A donor in a parabolic well

The confinement has ω_z = 4. In effective atomic units and without spin, H = ½p² + 8z² − 1/r. Enclose E, the lowest level with L_z = m = 1 and even parity under z → −z, in the 3D continuum.

Bounds, including intermediate ones, are rounded outwards (lower ones down, upper ones up). Gaps and percentages come from the printed numbers.

Expanded, H = H₀ − 1/r with H₀ = ½p² + 8z². Its spectrum in the sector starts at E₀ = 0.5·4 = 2.

Dropping the harmonic terms leaves the Coulomb level n = 2, so E ≥ −1/8. Giving 0.16p² to the attraction puts its level n = 2 at −0.125/0.32. Then H₀ − 0.16p² starts at 2·√0.68 ≥ 1.6492. Together, E ≥ 1.2585. From above, the trial function r e^(−λr) with nℓ = 2p has ⟨H⟩ = 0.5λ² − 0.5λ + 12/λ², and λ = 2.3 gives E ≤ 3.7635.

To prove E ≥ ε, show that H − ε has no negative eigenvalue. For a share t of the kinetic energy, write H − ε = [t(p² + λ²)/2 − 1/r] + W. The bracket is diagonal in the Sturmians, which are Coulomb functions with the common exponent λ and ⟨1/r⟩ = 1. Its entries are tλn − 1, with n = radial nodes + ℓ + 1, so only the first few are negative. If W ≥ 0, then W ≥ WP(PWP)⁻¹PW for any projector P (Aronszajn), and with P on a few Sturmians that leaves a finite matrix. For one function φ, with w = ⟨s, Wφ⟩ on each Sturmian s, the determinant changes sign, so that one negative eigenvalue is lifted, if ⟨φ, Wφ⟩ + Σw²/(tλn − 1) < 0. Sturmians left out of a table have w = 0.

Take t = 0.12, λ = 3 and ε = 1.33. Then H₀ − 0.06p² starts at 2·√0.88 ≥ 1.8761. That is at least ε + tλ²/2 = 1.87, so W ≥ 0. For the single Sturmian φ with nℓ = 2p,
  Wφ = [5.28/r − 5.83 + 8z²]φ.
The table has each operator's element between s and φ at λ = 1. By scaling, w is their sum with the weights −5.83/3 ≈ −1.9433 and 8/3³ ≈ 0.29630, plus 5.28 for s = φ.
s (nℓ) | overlap | z² | w | tλn − 1 | w²/(tλn − 1)
2p | 2 | 3 | 2.282 | −0.28 | −18.60
3p | −1 | −9/2 | 0.6100 | 0.08 | 4.651
4p | 0 | 9√10/10 | 0.8433 | 0.44 | 1.616
4f | 0 | 8√15/5 | 1.836 | 0.44 | 7.661
5p | 0 | −3√5/10 | −0.1988 | 0.8 | 0.04940
5f | 0 | −2√30/5 | −0.6492 | 0.8 | 0.5268
The last column and ⟨φ, Wφ⟩ = 2.282 add up to −1.8 < 0. That lifts the bracket's only negative entry, so E ≥ 1.33.

Now P takes all Sturmians with n ≤ N. The upper bound is Rayleigh–Ritz's in the same shells, with its own λ, and both are checked in interval arithmetic.
N | functions | λ | t | lower | upper | gap/binding | seconds, given λ
2 | 1 | 2.8 | 0.13 | 1.35 | 3.8 | 12 | 0.01
3 | 2 | 2.1 | 0.18 | 1.41 | 3.6 | 10 | 0.01
4 | 4 | 3 | 0.096 | 1.44 | 2.56 | 5.3 | 0.009
6 | 9 | 4 | 0.052 | 1.53 | 2.19 | 3.1 | 0.01
8 | 16 | 4 | 0.045 | 1.59 | 2.03 | 2.1 | 0.01
11 | 30 | 3 | 0.064 | 1.63 | 1.93 | 1.4 | 0.01
15 | 56 | 4 | 0.034 | 1.693 | 1.847 | 0.73 | 0.02
21 | 110 | 4 | 0.029 | 1.735 | 1.807 | 0.34 | 0.03
29 | 210 | 5 | 0.017 | 1.768 | 1.7934 | 0.12 | 0.08
41 | 420 | 5 | 0.0158 | 1.7853 | 1.7899 | 0.022 | 0.8
52 | 676 | 6 | 0.011 | 1.78868 | 1.78945 | 0.0037 | 1
The binding energy obeys 0.21055 ≤ E₀ − E ≤ 0.21132, and relative gaps use its lower end. The earlier lower bounds fall short of the best upper one by 909% (free atom), 252% (shared kinetic energy) and 218% (one-function projection).

Keeping only the lowest angular momenta, at N = 29 and the same λ, with t searched afresh:
max ℓ | its weight in ψ at N = 52 (uncertified) | lower | upper
1 | 0.4814 | 1.25 | 3.5
3 | 0.2381 | 1.41 | 2.50
5 | 0.1273 | 1.52 | 2.17
7 | 0.0687 | 1.56 | 2.01
9 | 0.0374 | 1.61 | 1.93

The best Ritz function's moments (uncertified), with the first trial's in brackets, are ⟨1/r⟩ ≈ 0.405 (1.15), ⟨x² + y²⟩ ≈ 12.4 (1.13) and ⟨z²⟩ ≈ 0.125 (0.284).

Other levels, bounded the same way:
sector | level | lower | upper | level − E ≥ | ≤
m = 0, even in z | 1 | 1.03713 | 1.03714 | −0.75232 | −0.75154
m = 0, odd in z | 1 | 5.35878 | 5.35881 | 3.56933 | 3.57013

Varying a factor on the confining frequencies:
factor | E₀ | binding at least | at most
0.3 | 0.6 | 0.19746 | 0.19747
0.7 | 1.4 | 0.20735 | 0.20834
1 | 2 | 0.21055 | 0.21132